The 0–0 Franck–Condon factor for ⁷Li¹⁴N⁻ → ⁷Li¹⁴N

In the photodetachment of ⁷Li¹⁴N⁻, each electronic state has a vibrational Hamiltonian H = −B d²/dρ² + V on ρ = r/rₑ > 0, where r is the bond length and z = 1 − 1/ρ. In cm⁻¹, for the reduced mass 4.6741 u, without rotation or electron spin:

⁷Li¹⁴N⁻ (⁴Σ⁻): rₑ = 1.946 Å, B = 0.9524, V = 83300z² − 77000z³ − 49000z⁴ − 29000z⁵ + 550000z⁶, fitted to CCSD(T)/def2-TZVPPD energies from 1.62 to 2.58 Å.
⁷Li¹⁴N (³Σ⁻): rₑ = 1.871 Å, B = 1.03, V = 110300z² − 83000z³ − 136000z⁴ − 163000z⁵ + 1000000z⁶, fitted to CCSD(T)/def2-TZVPP energies from 1.54 to 2.52 Å.

Outside those ranges each V is only made to keep a single well. These rounded numbers define the problem. Use energy bounds to enclose q, the squared overlap in r of the two exact ground states. All claims are about this model, not about experiment.

Bounds, including any figure marked "at least", are rounded outwards (lower ones down, upper ones up), with Eckart's ε − L and α rounded up, and β − L down. Percentages, ratios and ⟨V⟩ (as ε less the kinetic energy) come from the printed numbers, but ε − L for several functions does not.

If a trial state has energy ε, and L ≤ E₀ and ε < β ≤ E₁, then Eckart's inequality limits its angle α from the ground state: sin²α ≤ (ε − L)/(β − L), in radians. A better L is Temple's, ε − σ²/(β − ε), where σ² is the energy variance. Kratzer's potential D(z − η)² supplies a first L, and β, through its levels D(1 − η)²(1 − g/n²), with g = D/B and n = v + ½ + √(g + ¼).

For ⁷Li¹⁴N⁻, V ≥ 56930(z − 0.0004)² − 0.03 (g = 59775) gives L = 232.1, and V ≥ 57000(z − 0.001)² − 1 gives β = 690.4. The state ρ^294.7 exp(−293ρ) has kinetic energy 0.9524·293²/588.4 = 138.957 and ⟨V⟩ ≈ 140.950, so ε ≤ 279.907. Then sin²α ≤ 47.9/458.3, and α ≤ 0.330. Its energy variance is 177.8, so Temple's bound is L = 279.473, which gives sin²α ≤ 0.434/410.9 and α ≤ 0.0326. On a grid, uncertified, α = 0.0080.

For ⁷Li¹⁴N, V ≥ 70430z² (g = 68379) gives L = 268.8, and V ≥ 70000z² gives β = 798.8. The state ρ^325.57 exp(−324ρ) has kinetic energy 1.03·324²/650.14 = 166.311 and ⟨V⟩ ≈ 168.610, so ε ≤ 334.921. Then sin²α ≤ 66.2/530.0, and α ≤ 0.362. Its energy variance is 157.4, so Temple's bound is L = 334.581, which gives sin²α ≤ 0.340/464.2 and α ≤ 0.0271. On a grid, uncertified, α = 0.0064.

In r the trial states decay as exp(−150.56526r) and exp(−173.16943r), and peak at 1.9573 and 1.8801 Å. With I(n, k) = Γ(n)/kⁿ their overlap is

I(621.27, 323.73469)/√(I(590.4, 301.13052)·I(652.14, 346.33886)) ≈ 0.88068 ≈ cos 0.49349.

Angles between states obey the triangle inequality, so with Temple's bounds the exact states are 0.49349 ± 0.0597 apart, and 0.723 ≤ q ≤ 0.824. The table's later rows mix in neighbouring powers of ρ, equally on both sides, and θ is the angle between the two trial states.

functions | L from | ε − L of ⁷Li¹⁴N⁻ | α of ⁷Li¹⁴N⁻ | ε − L of ⁷Li¹⁴N | α of ⁷Li¹⁴N | θ | q | width/0.776846 | time
1 | Kratzer | 47.9 | 0.330 | 66.2 | 0.362 | 0.4935 | [0.14, 1.00] | 111% | –
1 | Temple | 0.434 | 0.0326 | 0.340 | 0.0271 | 0.49349 | [0.723, 0.824] | 13% | 7 ms
3 | Temple | 0.426 | 0.0323 | 0.335 | 0.0269 | 0.49354 | [0.724, 0.823] | 13% | 10 ms
5 | Temple | 0.000360 | 0.000937 | 0.000218 | 0.000686 | 0.492048 | [0.7754, 0.7782] | 0.36% | 10 ms
7 | Temple | 2.35×10⁻⁵ | 0.000240 | 2.98×10⁻⁵ | 0.000254 | 0.4920412 | [0.77640, 0.77723] | 0.11% | 20 ms
9 | Temple | 2.27×10⁻⁷ | 2.36×10⁻⁵ | 8.49×10⁻⁸ | 1.36×10⁻⁵ | 0.49204085 | [0.776783, 0.776846] | 0.0081% | 30 ms

Three functions gain almost nothing over one. From 1 to 9 functions the sum of Temple's two gaps shrinks 2500000-fold, but that of the angles, which go as their square roots, only 1600-fold. In the last row ⁷Li¹⁴N⁻ contributes 63% of the total. Harmonic states exp(−a(r − rₑ)²/2), with a₁ = 78.0957 and a₂ = 93.4806 Å⁻² and centres 0.075 Å apart, would give q = [2√(a₁a₂)/(a₁ + a₂)]·exp(−0.075²a₁a₂/(a₁ + a₂)) ≈ 0.78398, too high by at least 0.0071. Since q > ½, no other level of ⁷Li¹⁴N can take a larger share than v = 0. The nine functions put the zero-point energies in [279.80284, 279.80285] and [334.84184, 334.84185], so it changes by an amount in [55.03899, 55.03901] cm⁻¹.

Gaps and ratios use the printed bounds unless stated. Intermediate decimals and uncertified values are each rounded from full precision.